Two qubits with ZZ coupling, and one mode with transverse coupling

With Pauli matrices X, Y, Z and an untruncated oscillator a, in units of a's quantum,
H = 0.5(Z₁ + Z₂) + Z₁Z₂ + a†a + (0.8X₁ + 0.4X₂)(a + a†).
Bound the ground energy E from below, by sums of squares and by constraints on the ground state's moments.

Bounds are rounded outwards (lower ones down, upper ones up). Gaps and percentages come from the printed numbers, unless stated otherwise.

H is real and commutes with Z₁Z₂(−1)^(a†a). A Ritz state with up to 12 quanta gives E ≤ −1.7921538, which is S ≈ 0.792 below the uncoupled level at −1.000. Dropping the square A†A with A = 0.8X₁ + 0.4X₂ + a leaves −0.8 + 0.5(Z₁ + Z₂) − 0.64X₁X₂ + Z₁Z₂, so E ≥ −2.4400, a gap of 0.82 S.

Any other squares A†A may be dropped too, if what remains acts on the qubits alone. Letting A combine a, a† and qubit operators of the same symmetry gives −1.9353, closing 78% of that gap. Further terms in A, the best pair first, with the runners-up in brackets:
Z₁Z₂a and Z₁Z₂a†: −1.8381, 93% closed (in their place, the pair with Y₁Y₂a would reach about −1.8436 and that with Z₁a −1.9016).

Pruned and rounded, such a certificate is H = R + Σ Qᵢⱼvᵢ†vⱼ, with Q positive semidefinite and given by its lower triangle:
v = (X₁, iY₁, iY₁Z₂, Z₁X₂, iZ₁Y₂, a, a†, Z₁Z₂a, Z₁Z₂a†),
Q = [0.738; −0.149, 0.07; −0.35, 0.081, 0.257; 0.07, −0.048, −0.089, 0.065; −0.159, 0.006, 0.207, −0.068, 0.279; 0.422, −0.044, −0.122, −0.034, −0.008, 0.342; 0.092, −0.044, −0.055, 0.034, −0.008, 0.022, 0.031; −0.065, −0.059, 0.203, −0.048, 0.374, 0.039, 0.032, 0.573; −0.132, 0.059, 0.083, −0.048, 0.026, −0.032, −0.039, −0.022, 0.054].
Expanding reproduces H's terms with oscillators, for example:
X₁a: 0.422 + 0.092 + 0.203 + 0.083 = 0.8
X₂a: 0.374 + 0.026 = 0.4
a†a: 0.342 + 0.031 + 0.573 + 0.054 = 1
iY₁a: 0.044 − 0.044 = 0
iY₂a: 0.048 − 0.048 = 0
X₁Z₂a: −0.059 + 0.059 = 0
iY₁Z₂a: 0.065 − 0.132 + 0.122 − 0.055 = 0
Z₁X₂a: −0.034 + 0.034 = 0
iZ₁Y₂a: 0.008 − 0.008 = 0
a²: 0.022 − 0.022 = 0
What remains is R = −1.494 + 0.202(Z₁ + Z₂) − 0.318(X₁X₂ − Y₁Y₂) + 0.378Z₁Z₂, whose lowest eigenvalue gives E ≥ −1.872. This short version closes 88% of the first gap.

Allowing every A that is linear in the oscillator is the same as minimizing ⟨H⟩ over moments of degree 2 with all ⟨A†A⟩ ≥ 0, and gives −1.8381. An eigenstate also has ⟨[H, O]⟩ = 0, which that optimum violates. Of the most violated cases, these four gain most, with shares from unrounded bounds:
[H, X₁a] = −0.8 − 0.4X₁X₂ − X₁a + iY₁a + 2iY₁Z₂a has the mean 0.13. Imposed alone, it closes 30% of what is left.
[H, X₂a] = −0.4 − 0.8X₁X₂ − X₂a + iY₂a + 2iZ₁Y₂a has the mean 0.12. Imposed alone, it closes 27% of what is left.
[H, X₁Z₂a] = −0.8Z₂ − 0.4iX₁Y₂ + 2iY₁a − X₁Z₂a + iY₁Z₂a − 0.8i(X₁Y₂a² + X₁Y₂a†a) has the mean −0.040. Imposed alone, it closes 2.7% of what is left.
[H, iY₁Z₂a] = 0.4Y₁Y₂ − 0.8Z₁Z₂ + 2X₁a + X₁Z₂a − iY₁Z₂a + 0.8(Y₁Y₂a² + Y₁Y₂a†a) − 1.6(Z₁Z₂a² + Z₁Z₂a†a) has the mean 0.13. Imposed alone, it closes under 1% of what is left.
A ground state has ⟨O†[H, O]⟩ ≥ 0 as well, since O cannot lower its energy. One case limits the fourth moment:
O = a²: ⟨1.6X₁a†²a + 0.8X₂a†²a + 2a†²a²⟩ ≤ 0.

In the table O runs over the products whose commutator fits the degree, and ⟨Oᵢ†[H, Oⱼ]⟩ is a positive matrix.
constraints | moments | lower bound | gap/S | time
degree 2: squares | 27 | −1.8381 | 0.058 | 10 ms
and [H, O] | 27 | −1.7998 | 0.0097 | 20 ms
and O†[H, O] | 27 | −1.7969 | 0.0060 | 40 ms
degree 4: squares alone | 65 | −1.8381 | 0.058 | 50 ms
and O†[H, O] for O = a² | 65 | −1.7974 | 0.0066 | 30 ms
and [H, O] | 65 | −1.7934 | 0.0016 | 30 ms
and O†[H, O] | 65 | −1.7921591* | 6.7e-6 | 0.1 s
*Proved, but the solver was too inaccurate to tell whether these constraints give more.
Squares of degree 4 alone gain nothing, as their quartic terms cannot cancel. The solver's residuals are bounded with the ground state's ‖aᵏψ‖ ≤ 1.2ᵏ, which follows from taking those powers for O. Maximizing ⟨H⟩ under the last row's constraints gives E ≤ −1.7921491 with no trial state.

With ⟨H⟩ held below the Ritz bound, the sixth row encloses these moments of the equal mixture of ground states:
moment | first row's optimum (uncertified) | proved
⟨Z₁⟩ | −0.011 | [−0.015, −0.009]
⟨Z₂⟩ | −0.244 | [−0.276, −0.271]
⟨Z₁Z₂⟩ | −0.444 | [−0.433, −0.424]
⟨X₁a⟩ | −0.970 | [−0.916, −0.906]
⟨X₂a⟩ | −0.932 | [−0.875, −0.865]
⟨a²⟩ | 1.148 | [1.07, 1.09]
⟨a†a⟩ | 1.031 | [0.92, 0.95]